The order of the levels of the Lennard-Jones (6,4) potential

In the continuum in three dimensions, H = −∇² + V(r) (ħ = 1, mass ½), with V(r) = 30(2/r⁶ − 3/r⁴). A level's label starts with its number of radial nodes plus one. In what order do the lowest levels come, and how short a proof does each step have?

Bounds are rounded outwards (lower ones down, upper ones up), and each staircase's heights away from the curve that it bounds, sometimes with an extra margin. Gaps between levels come from the printed numbers.

At a fixed energy ε, the reduced radial function obeys w″ = Qw, with Q = ℓ(ℓ + 1)/r² + (V − ε). By Sturm's theorem its zeros count the sector's levels below ε, and raising Q can only remove zeros. So a staircase above Q can prove that one level is below ε, and a staircase below Q that the next is above. The table lists consecutive levels from a validated integration, with the running number of states, not counting spin. It then gives the gap to the next level, between the middles of their intervals and relative to the lower one's binding energy, a separating ε, and the fewest steps found for the two staircases, with at most 60 each and round radii.

level | E between | states | gap | ε | steps
1s | −14.55 and −14.54 | 1 | 10% | – | none found
1p | −13.09 and −13.08 | 4 | 22% | −12 | 34 + 14
1d | −10.25 and −10.24 | 9 | 39% | −8 | 14 + 11
1f | −6.254 and −6.253 | 16 | 71% | −4 | 12 + 8
2s | −1.786 and −1.785 | 17 | 16% | – | none found
1g | −1.497 and −1.496 | 26 | 18% | – | none found
2p | −1.233 and −1.232 | 29 | 76% | −0.8 | 36 + 20
2d | −0.2954 and −0.2953 | 34 | 98% | – | none found
3s | −0.005055 and −0.005054 | 35 | – | – | –

Two of these pairs of staircases are written out below. On a step of height ±k², let a be k times its length. Then y = w′/w becomes k(y + k tanh a)/(k + y tanh a) for +k², and k(y − k tan a)/(k + y tan a) for −k². w starts at zero, and the last step adds a zero if it's entered with y < −k. A wall is an infinitely high step, which starts w at zero or ends the count. Each row gives the radius where a step ends, its height (proved in interval arithmetic), a, the new y and the zeros so far. The proof itself uses unrounded a and y.

For 1d < −8, Q = 60/r⁶ − 90/r⁴ + 6/r² + 8, and a staircase above Q must give at least one zero:
r | height | a | y | zeros
0.67 | wall | – | ∞ | 0
0.75 | 238.1 | 1.234 | 18.29 | 0
0.81 | 71.4 | 0.5070 | 11.05 | 0
0.86 | 20.6 | 0.2269 | 7.818 | 0
0.91 | −0.1 | 0.01581 | 5.617 | 0
0.96 | −10.3 | 0.1605 | 3.972 | 0
1.1 | −14.6 | 0.5349 | 1.057 | 0
1.2 | −11.1 | 0.3332 | −0.08656 | 0
1.3 | −7.5 | 0.2739 | −0.8636 | 0
1.4 | −4.3 | 0.2074 | −1.425 | 0
1.5 | −1.8 | 0.1342 | −1.874 | 0
1.65 | 1.1 | 0.1573 | −2.372 | 0
1.95 | 4.5 | 0.6364 | −3.178 | 0
∞ | 8.2 | – | k ≈ 2.864 | 1

For 1f > −8, Q = 60/r⁶ − 90/r⁴ + 12/r² + 8, and a staircase below Q must give no zeros:
r | height | a | y | zeros
0.72 | 126.9 | 8.111 | 11.26 | 0
0.79 | 42.9 | 0.4585 | 8.100 | 0
0.85 | 11.2 | 0.2008 | 5.923 | 0
0.91 | −3.1 | 0.1056 | 4.228 | 0
1.15 | −10.5 | 0.7777 | 0.4539 | 0
1.25 | −8.5 | 0.2915 | −0.4022 | 0
1.35 | −5.5 | 0.2345 | −1.004 | 0
1.45 | −2.7 | 0.1643 | −1.420 | 0
1.55 | −0.2 | 0.04472 | −1.678 | 0
1.75 | 1.7 | 0.2608 | −2.004 | 0
∞ | 4.4 | – | k ≈ 2.098 | 0

For 1f < −4, Q = 60/r⁶ − 90/r⁴ + 12/r² + 4, and a staircase above Q must give at least one zero:
r | height | a | y | zeros
0.7 | wall | – | ∞ | 0
0.8 | 163.7 | 1.279 | 14.94 | 0
0.88 | 32 | 0.4525 | 8.180 | 0
0.96 | −1.3 | 0.09121 | 4.876 | 0
1.15 | −12.2 | 0.6636 | 1.025 | 0
1.25 | −9.4 | 0.3066 | 0.04949 | 0
1.35 | −6.5 | 0.2550 | −0.6119 | 0
1.45 | −4.1 | 0.2025 | −1.096 | 0
1.6 | −1.4 | 0.1775 | −1.568 | 0
1.8 | 0.9 | 0.1897 | −2.015 | 0
2.35 | 3.6 | 1.044 | −3.109 | 0
∞ | 4.5 | – | k ≈ 2.121 | 1

For 2s > −4, Q = 60/r⁶ − 90/r⁴ + 4, and a staircase below Q must give at most one zero:
r | height | a | y | zeros
0.73 | 83.5 | 6.671 | 9.138 | 0
0.83 | −2.2 | 0.1483 | 4.643 | 0
1.4 | −26.1 | 2.912 | 7.410 | 1
1.6 | −11.5 | 0.6782 | 1.694 | 1
1.8 | −6.2 | 0.4980 | 0.2486 | 1
2 | −2.9 | 0.3406 | −0.3375 | 1
2.35 | −0.7 | 0.2928 | −0.6713 | 1
∞ | 1.4 | – | k ≈ 1.183 | 1